A donor with mass ratio 5, m = 2: a short moment bootstrap, with its complete proof

An electron moves at distance r from a charge 1 fixed at the origin, and at distance ρ from the z axis. Its mass is 5 along z and 1 across, so throughout, the z terms of ∇² and of products of gradients are divided by 5. E is the lowest level with angular momentum 2 about the z axis. In the crystal's effective atomic units
  H = −∇²/2 + V, with V = −1/r.
A large variational calculation gives a computed E, which guides the searches but is not used in the proofs. The task is to bound E from both sides without a basis set, by a proof that can be checked by hand.

The configurations are 0 ≤ ρ ≤ r. The lowest state is unique and has no nodes beyond those that its symmetry forces, so it is χ times a function of r and ρ, where χ = (x + iy)². As ∇²χ = 0, ∇²(χf) = χΔf, where Δf = ∇²f + 2∇χ·∇f/χ. Then
  |∇r|² = 1/5 + 4ρ²/(5r²), |∇ρ|² = 1, ∇r·∇ρ = ρ/r, Δr = 6/r − 4ρ²/(5r³), Δρ = 5/ρ.

Let ψ be the lowest state, ⟨X⟩ the mean of X with weight |ψ|², and g = ∇ ln(ψ/χ). For any function f, ⟨f(H − E)⟩ = 0, which after integrating by parts reads
  ⟨f|g|²/2 + f(V − E) − Δf/4⟩ = 0.
For any vector field Y, integrating by parts gives
  ⟨Y·g + div Y/2⟩ = 0,
where div includes the weight |χ|², so that div(h∇v) = ∇h·∇v + hΔv. Here Y and ∇f must stay bounded near the charges, have no jumps, and grow at most like a power, so that no boundary term is left. The bootstrap keeps a few of these identities, forgets that they come from a wave function, and allows any probability distribution of the configuration and of g that satisfies them. The bound is the lowest energy of any allowed distribution. An identity that this distribution already satisfies can't improve it alone. One that it violates may not either, if other distributions tie with it. To prove a bound, add the identities with multipliers, so that f and Y become sums, and κ multiplies the virial theorem, ⟨|g|²/2 − V′/2⟩ = 0, where V′ is the derivative of V with respect to a dilation, which multiplies each term by its degree in length. Completing the square in g gives
  ⟨f(V − E) − κV′/2 − Δf/4 + div Y/2 − |Y|²/(2(f + κ))⟩ ≤ 0, provided that f ≥ 0 and f + κ ≥ 0.
So if the function in these brackets is nowhere negative with E₀ in place of E, then (E − E₀)⟨f⟩ ≥ 0, and E ≥ E₀. “Proved” means that this was verified rigorously for all configurations by Bernstein subdivision. Proved bounds are rounded outwards, the window comes from the printed bounds, and its percentage is rounded up. Limits are for ε → 0⁺, and a vanishing probability can still add to a mean that is large there. The distributions are rounded, so they meet even the kept identities only to within about 3% of their terms.

Each round scans a list of 11 simple identities for single additions, taking each f with its matching Y. It also looks for groups, by adding all the identities up to some degree and, if they gain, dropping the least useful in turn. It sets aside additions that gain too little, are numerically doubtful, or would bring more than 6 new identities or 11 in all. Of the rest it keeps the one with the largest estimate of ln(old gap/new gap)/(n + 1), even if another has a better bound. Here n is the number of identities added, and the gap is to the computed E. Any other additions shown are picked afterwards, and only if their bounds are worse and don't nearly tie. The tests on the distributions also come afterwards, and play no part in the choice.

Start with (1) and (2):
  (1) f = 1: ⟨|g|²⟩/2 − ⟨1/r⟩ − E = 0.
  (2) Y = ∇r: ⟨∇r·g⟩ + 3⟨1/r⟩ − 2⟨ρ²/r³⟩/5 = 0.
With f = 1 and Y = 0.385∇r, E ≥ −0.0742 is proved.
The allowed distribution with the lowest energy is about this one (computed), which no wave function has:
  probability 0.74 at r = 5, ρ = 5 (perpendicular to the axis), with g = −0.385∇r
  probability 0.26 at r = 1/ε, ρ = 1/ε (far away, perpendicular to the axis), with g = −0.385∇r

Round 1. Some of the candidate identities, tested on this distribution with E = −0.0742:
  (3) f = ρ²: ⟨ρ²|g|²⟩/2 − 3 − ⟨ρ²/r⟩ − E⟨ρ²⟩ = 0.
    Here the left side tends to +∞.
  (4) Y = ρ²∇r: ⟨ρ²∇r·g⟩ + 4⟨ρ²/r⟩ − 2⟨ρ⁴/r³⟩/5 = 0.
    Here the left side tends to −∞.
  (5) The virial theorem, from ⟨[H, G]⟩ = 0 for the generator G of dilations: ⟨|g|²⟩/2 − ⟨1/r⟩/2 = 0.
    Here the left side is 0.0741 − 0.0740 ≈ 0.0001.
  (6) Y = ρ∇ρ: ⟨ρ∇ρ·g⟩ + 3 = 0.
    Here the left side tends to −∞.
  (7) f = r: ⟨r|g|²⟩/2 − 3⟨1/r⟩/2 + ⟨ρ²/r³⟩/5 − 1 − E⟨r⟩ = 0.
    Here the left side tends to +∞.
  (8) Y = r∇r: ⟨r∇r·g⟩ + 31/10 = 0.
    Here the left side tends to −∞.
Adding identities to those kept so far would give (computed):
  (3) and (4): no gain (meaning under about 1% of what is left to gain)
  (5): no gain
  (6), (7) and (8): E ≥ −0.0705
Keep (6), (7) and (8). Leaving one of them out would give, for example (computed):
  (7) and (8) alone: no gain
  (6) and (7) alone: no gain
With none left out, the optimum is near f = 1 + 2.34r and Y = (1.67 + 1.97r)∇r − 1.09ρ∇ρ.
The search goes on, and adds identities in two more rounds. A short proof is then sought for each round in turn, from the last back, and this is the latest round that gives one. The best bound proved along the way, by Bernstein subdivision, is E ≥ −0.06737, with f = 1 + 0.042r + 0.015r² − 0.015ρ² and Y = (0.406 + 0.12r + 0.0008r² − 0.0008ρ²)∇r − 0.1046ρ∇ρ.

For a short proof, settle for E₀ = −0.071. Try larger and larger scales for the multipliers, rounding them to whole numbers one at a time and optimizing the rest again. The shortest proof found has f = 24 + 56r and Y = (40 + 47r)∇r − 26ρ∇ρ. Then
  Δf = 336/r − 224ρ²/(5r³)
  div Y = 240/r − 32ρ²/r³ + 677/5
  |Y|² = (40 + 47r)²/5 + 4ρ²(40 + 47r)²/(5r²) − 52ρ²(40 + 47r)/r + 676ρ²
  U = f(V − E₀) − Δf/4 + div Y/2 = 12/r − 4.8ρ²/r³ + 13.404 + 3.976r
No term of f is negative, so it remains to show that 2fU ≥ |Y|². Multiply by D = 125r³, which is positive:
  2DU = 3000r² − 1200ρ² + 3351r³ + 994r⁴
  D|Y|² = 40000r³ + 160000rρ² + 94000r⁴ + 116000r²ρ² + 55225r⁵ − 100r³ρ²
  N = D(2fU − |Y|²) = 72000r² − 28800ρ² + 208424r³ − 227200rρ² + 117512r⁴ − 116000r²ρ² + 439r⁵ + 100r³ρ²
N/(Df²) is lowest near r = 3.9, ρ = 3.9, so try simple squares, including some that are small there, along with factors that can't be negative in any configuration, and choose among them by linear programming:
  N = 20r²(135 + 8r)(4 − r)² + 800(36 + 284r + 145r²)(r² − ρ²) + 264r³ + 92r⁴ + 279r⁵ + 100r³ρ²
In the final forms, every term is a product of squares and of factors that are nonnegative in the allowed ranges, so N ≥ 0 everywhere, and E ≥ −0.071.

For an upper bound, try ψ = χP exp(−S), with S = αr and P a polynomial. With the parameters optimized (computed), a constant polynomial gives −0.06272. Add up to three more terms, one at a time, for as long as each closes at least 5% of the gap to the computed E and leaves the working short.
For the first of them, eight candidates are tried. The best, and a few of those that do clearly worse, would give:
  rρ²: −0.06445
  r: −0.06272
  r² − ρ²: −0.06484
  ρ⁴: −0.06321
  r⁴: −0.06272
Keep r² − ρ².
The other seven are tried for the next term, and are listed in the same way:
  rρ²: −0.06504
  r: −0.06539
  r⁴: −0.06500
  r³: −0.06511
  r²: −0.06558
Keep r².
The other six are tried for the next term, and are listed in the same way:
  rρ²: −0.06560
  r³: −0.06560
  r: −0.06563
  r⁴: −0.06558
Keep r.

Take S = 9r/19 and P = 192 − 7(r² − ρ²) + 2r² + 12r. By the variational principle E ≤ ⟨WP² + |∇P|²/2⟩/⟨P²⟩, where ⟨X⟩ is now the mean of X with weight |χ|² exp(−2S). Here
  W = V + ΔS/2 − |∇S|²/2 = 8/(19r) − 18ρ²/(95r³) − 81/3610 − 162ρ²/(1805r²)
  P² = 36864 + 4608r − 1776r² + 2688ρ² − 120r³ + 168rρ² + 25r⁴ − 70r²ρ² + 49ρ⁴
  |∇P|²/2 = 72/5 + 288ρ²/(5r²) − 24r + 72ρ²/r + 10r² − 2ρ²
Averaged over directions with weight |χ|², ρ² → 6r²/7, ρ⁴ → 16r⁴/21 and ρ⁶ → 160r⁶/231. The radial integral has the weight r⁶, with r from 0 to ∞. Every integrand is then a polynomial times an exponential, and ∫rⁿ exp(−kr) = n!/kⁿ⁺¹.
With the exact means, ⟨P²⟩ ≈ 132680 and ⟨WP² + |∇P|²/2⟩ ≈ −8705.9, which proves E ≤ −0.06561.

Together, −0.071 ≤ E ≤ −0.06561, a window of 0.00539. The continuum for this symmetry starts at 0, so the state is bound, and the window is at most 8.3% of its binding energy.